Onsager's bound for Pa³⁷⁺

In atomic units and in the continuum, 54 electrons around a fixed charge 91 have H = Σ (pᵢ²/2 − 91/rᵢ) + Σ 1/rᵢⱼ, with 1431 pairs. Bound the lowest energy E.

Final and intermediate bounds are rounded outwards (lower ones down, upper ones up), with their coefficients rounded in the safe direction. Gaps and percentages come from the printed numbers.

1. Bare shells. The repulsion is positive and can be dropped. The levels −8281/(2n²), with 2n² places each, fill as 2, 8, 18, 26, so E ≥ −(8281/2)·(2 + 8/4 + 18/9 + 26/16) = −505141/16 ≥ −31580.

2. Screened shells. Let v = δ/(e^(δr) − 1). Lowering the centrifugal 1/r² to v² + δv makes −91v solvable (Eckart), with levels −(91/n − nδ/2)²/2 for all ℓ < n. Once n²δ ≥ 182 a level counts as 0, which is higher. Their filled sum is at least
S = −(91 − δ/2)² − 4(91/2 − δ)² − 9(91/3 − 3δ/2)² − 13(91/4 − 2δ)² = −505141/16 + 2457δ − 153δ²/2.
A cloud with potential Q(1/r − v) turns p²/2 − 91/r into Q/91 of the screened operator plus 1 − Q/91 of the bare one, and each is filled separately.

3. Onsager's inequality. The kernel (1 − e^(−μr))/r < 1/r is positive definite, and completing its square about a potential u(r)/r with u(0) = 0 gives Σ 1/rᵢⱼ ≥ Σ u(rᵢ)/rᵢ − ½∫(u′² + u″²/μ²)dr − 27μ. For u = Q(1 − rv) the integral term is Q²(δ + δ³/(5μ²))(15 − π²)/36, and (15 − π²)/36 < 1/7. The best μ/δ is near (2Q²/945)^(1/3). Here and below, the rows show the best Q from a scan of integers, and a few others.
Q = 27, μ = 1.2δ: E ≥ (27/91)S − (64/91)·31580 − (729/7 + 729/(35·1.2²) + 54·1.2/2)δ ≥ −31580 + 577.9δ − 22.70δ², at least −27910 for δ = 13.
Q = 40, μ = 1.5δ: E ≥ (40/91)S − (51/91)·31580 − (1600/7 + 1600/(35·1.5²) + 54·1.5/2)δ ≥ −31580 + 790.6δ − 33.63δ², at least −26940 for δ = 12.
Q = 54, μ = 1.8δ: E ≥ (54/91)S − (37/91)·31580 − (2916/7 + 2916/(35·1.8²) + 54·1.8/2)δ ≥ −31580 + 967.1δ − 45.40δ², at least −26440 for δ = 11.
Q = 62, μ = 2δ: E ≥ (62/91)S − (29/91)·31580 − (3844/7 + 3844/(35·2²) + 54·2/2)δ ≥ −31580 + 1043δ − 52.13δ², at least −26370 for δ = 10.

4. A trial state. For this bound, take the filling 1s² 2p⁶ 2s² 3d¹⁰ 3s² 3p⁶ 4f¹⁴ 4s² 4p⁶ 4d⁴, which needn't be the atom's own. Average over determinants and drop exchange. By Newton's theorem each pair repels by at most ⟨1/r⟩ of its later member, so each subshell sees a point charge Z* and can be hydrogenic. Within a nodeless one there is a further factor 1 − C(4n, 2n)/16ⁿ, at most 5/8 for 1s, 0.73 for 2p, 0.78 for 3d and 0.81 for 4f. Some combination of hydrogenic 3d and 4d is orthogonal to the 3d already chosen, and serves as 4d with energy at most −Z*²/32; likewise for 2s, 3s, 3p, 4s and 4p.
1s²: Z* = 91 − 5/16 = 90.6875, energy −2·90.6875²/2 ≤ −8224
2p⁶: Z* = 91 − 2 − 2.5·0.73 = 87.175, energy −6·87.175²/8 ≤ −5699
2s²: Z* = 91 − 8 − 0.5 = 82.5, energy −2·82.5²/8 ≤ −1701
3d¹⁰: Z* = 91 − 10 − 4.5·0.78 = 77.49, energy −10·77.49²/18 ≤ −3335
3s²: Z* = 91 − 20 − 0.5 = 70.5, energy −2·70.5²/18 ≤ −552
3p⁶: Z* = 91 − 22 − 2.5 = 66.5, energy −6·66.5²/18 ≤ −1474
4f¹⁴: Z* = 91 − 28 − 6.5·0.81 = 57.735, energy −14·57.735²/32 ≤ −1458
4s²: Z* = 91 − 42 − 0.5 = 48.5, energy −2·48.5²/32 ≤ −147
4p⁶: Z* = 91 − 44 − 2.5 = 44.5, energy −6·44.5²/32 ≤ −371
4d⁴: Z* = 91 − 50 − 1.5 = 39.5, energy −4·39.5²/32 ≤ −195
The sum is −23156, and rounding up, E ≤ −23150.

Result: −26370 ≤ E ≤ −23150. Relative to the trial state's total binding, 23150, the gaps are 36.4% (no repulsion) and 13.9% (Onsager). Screening with Q = 62 closes 61.8% of the first gap.

Uncertified slack: at Q = 62 and δ = 10 the true one-particle levels are 1s² −3839, 2s² −759, 2p⁶ −754, 3s² −225, 3p⁶ −220, 3d¹⁰ −210, 4s² −77, 4p⁶ −73, 4d¹⁰ −66, 4f⁸ −53. They sum to about −19266, against (62/91)S − (29/91)·31580 ≈ −20046, so step 2 loses 780. A numerical mean field with exchange gives −24272, which is 1122 below the trial bound. That leaves 1318 of the gap 3220 to Onsager's step and that estimate's own error.

Rescaling step 1 shows that a state with kinetic energy T has a nuclear attraction of at most 2√(31580T). In the state of energy E, T = −E ≥ 23150 by the virial theorem, and the repulsion is the attraction less 2T. That falls with T here, so ⟨Σ 1/rᵢⱼ⟩ ≤ 2√(31580·23150) − 2·23150 ≤ 7780.

Second case. Onsager's bound for Rg⁵⁷⁺. 54 electrons around a fixed charge 111 have H = Σ (pᵢ²/2 − 111/rᵢ) + Σ 1/rᵢⱼ, with 1431 pairs.

1. Bare shells. The levels −12321/(2n²), with 2n² places each, fill as 2, 8, 18, 26, so E ≥ −(12321/2)·(2 + 8/4 + 18/9 + 26/16) = −751581/16 ≥ −46980.

2. Screened shells. Their filled sum is at least
S = −(111 − δ/2)² − 4(111/2 − δ)² − 9(37 − 3δ/2)² − 13(111/4 − 2δ)² = −751581/16 + 2997δ − 153δ²/2.

3. Onsager's inequality. The kernel (1 − e^(−μr))/r < 1/r is positive definite, and completing its square about a potential u(r)/r with u(0) = 0 gives Σ 1/rᵢⱼ ≥ Σ u(rᵢ)/rᵢ − ½∫(u′² + u″²/μ²)dr − 27μ. The best μ/δ is near (2Q²/945)^(1/3).
Q = 27, μ = 1.2δ: E ≥ (9/37)S − (28/37)·46980 − (729/7 + 729/(35·1.2²) + 54·1.2/2)δ ≥ −46980 + 577.9δ − 18.61δ², at least −42500 for δ = 16.
Q = 40, μ = 1.5δ: E ≥ (40/111)S − (71/111)·46980 − (1600/7 + 1600/(35·1.5²) + 54·1.5/2)δ ≥ −46980 + 790.6δ − 27.57δ², at least −41320 for δ = 14.
Q = 54, μ = 1.8δ: E ≥ (18/37)S − (19/37)·46980 − (2916/7 + 2916/(35·1.8²) + 54·1.8/2)δ ≥ −46980 + 967.1δ − 37.22δ², at least −40700 for δ = 13.
Q = 62, μ = 2δ: E ≥ (62/111)S − (49/111)·46980 − (3844/7 + 3844/(35·2²) + 54·2/2)δ ≥ −46980 + 1043δ − 42.73δ², at least −40620 for δ = 12.

4. A trial state.
1s²: Z* = 111 − 5/16 = 110.6875, energy −2·110.6875²/2 ≤ −12251
2p⁶: Z* = 111 − 2 − 2.5·0.73 = 107.175, energy −6·107.175²/8 ≤ −8614
2s²: Z* = 111 − 8 − 0.5 = 102.5, energy −2·102.5²/8 ≤ −2626
3d¹⁰: Z* = 111 − 10 − 4.5·0.78 = 97.49, energy −10·97.49²/18 ≤ −5280
3s²: Z* = 111 − 20 − 0.5 = 90.5, energy −2·90.5²/18 ≤ −910
3p⁶: Z* = 111 − 22 − 2.5 = 86.5, energy −6·86.5²/18 ≤ −2494
4f¹⁴: Z* = 111 − 28 − 6.5·0.81 = 77.735, energy −14·77.735²/32 ≤ −2643
4s²: Z* = 111 − 42 − 0.5 = 68.5, energy −2·68.5²/32 ≤ −293
4p⁶: Z* = 111 − 44 − 2.5 = 64.5, energy −6·64.5²/32 ≤ −780
4d⁴: Z* = 111 − 50 − 1.5 = 59.5, energy −4·59.5²/32 ≤ −442
The sum is −36333, and rounding up, E ≤ −36330.

Result: −40620 ≤ E ≤ −36330. Relative to the trial state's total binding, 36330, the gaps are 29.3% (no repulsion) and 11.8% (Onsager). Screening with Q = 62 closes 59.7% of the first gap.

Uncertified slack: at Q = 62 and δ = 12 the true one-particle levels are 1s² −5799, 2s² −1208, 2p⁶ −1202, 3s² −401, 3p⁶ −395, 3d¹⁰ −383, 4s² −162, 4p⁶ −158, 4d¹⁰ −149, 4f⁸ −133. They sum to about −32054, against (62/111)S − (49/111)·46980 ≈ −33042, so step 2 loses 988. A numerical mean field with exchange gives −37849, which is 1519 below the trial bound. That leaves 1783 of the gap 4290 to Onsager's step and that estimate's own error.